A one-dimensional cluster A₂B with contact forces

The real line holds two bosons A of mass 1 and one particle B of mass 5. H = Σpᵢ²/2mᵢ + Σgᵢⱼδ(xᵢ − xⱼ) over three pairs (ħ = 1), where g(AA) = −2 and g(AB) = −1. Is A₂B stable, and where is the bottom E of its spectrum?

Decimal bounds, including those on the margin of stability, are rounded outwards (lower ones down, upper ones up). Percentages come from the printed bounds.

A pair of reduced mass μ has the cusp exp(−κ|x|), with κ = −μg: κ(AA) = 2 × 1/2 = 1 and κ(AB) = 1 × 5/6 = 5/6. So A₂ is bound at −½ × 1 × 2 = −1 and AB is bound at −½ × 5/6 × 1 = −5/12.

Hall–Post: the internal kinetic energy is the sum of the pairs' relative ones with weights (mᵢ + mⱼ)/7, and each weight divides that pair's energy. That gives E ≥ −1/(2/7) − 2 × (5/12)/(6/7) = −161/36 ≥ −4.4723.

Barta: E is at least the least Hψ/ψ of any positive ψ. The product ψ of the three cusps cancels every δ, and decays in each gap at the rate a = Σκ of the pairs spanning it. With vᵢ = −∂ᵢ ln ψ/mᵢ, the two orderings up to reflection have
ordering | a | v | Hψ/ψ = −Σ½mv² | probability
AAB | 11/6, 5/3 | −11/6, 1/6, 1/3 | −121/72 − 1/72 − 5/18 = −71/36 | 11/16
ABA | 11/6, 11/6 | −11/6, 0, 11/6 | −121/72 − 121/72 = −121/36 | 5/16
The least value, in ABA, proves E ≥ −121/36 ≥ −3.3612. The probabilities go as 1/Πa, halved for ABA with no separate mirror image, and averaging gives E ≤ −77/32 ≤ −2.4062.

The v need not be a gradient. Squaring ∂ᵢ + mᵢvᵢ proves E ≥ −max Σ½mv² whenever the separation speeds of two neighbours, before and after their exchange, add up to at least −2g: 4 for AA and 2 for AB. The optimum rounds to this, with v reversed and negated in mirror images.
ordering | v | Σ½mv²
AAB | −2.02, −0.02, 0.41 | 2.46065
ABA | −1.57, 0, 1.57 | 2.4649
In AAB, for instance, AA has 2 × 2 = 4 and AB has 0.43 + 1.57 = 2 with ABA. Hence E ≥ −2.4649.

For an upper bound, let the rate in a gap depend freely on the two groups that it separates: a = 1.8 for A–AB and 1.9 for B–A₂.
ordering | probability | v | Σ½mv² | contacts Σga
AAB | 0.6545 | −1.8, −0.1, 0.38 | 1.986 | −3.6 − 1.9 = −5.5
ABA | 0.3455 | −1.8, 0, 1.8 | 3.240 | −1.8 − 1.8 = −3.6
The unrounded entries give E ≤ −2.4244, and sums of 3, 8 and 24 such functions, with identical particles told apart and then symmetrized, give −2.4326, −2.4403 and −2.4424 (0.75 s).

Against E ≤ −2.4424, relative gaps are 83% for Hall–Post, 38% for Barta and 0.82% for the unrounded v, whose bound is −2.4624 (8 ms). Uncertified, the optimum's multipliers (and the trial state) give probability 0.606 (0.636) to AAB and 0.394 (0.364) to ABA, while ⟨δ⟩ is 1.22 (1.21) for AA and 1.24 (1.23) for AB.

Thresholds are −1 for B + A₂ and −5/12 for A + AB. So A₂B is stable, by at least 1.4424 and at most 1.4624, against B + A₂.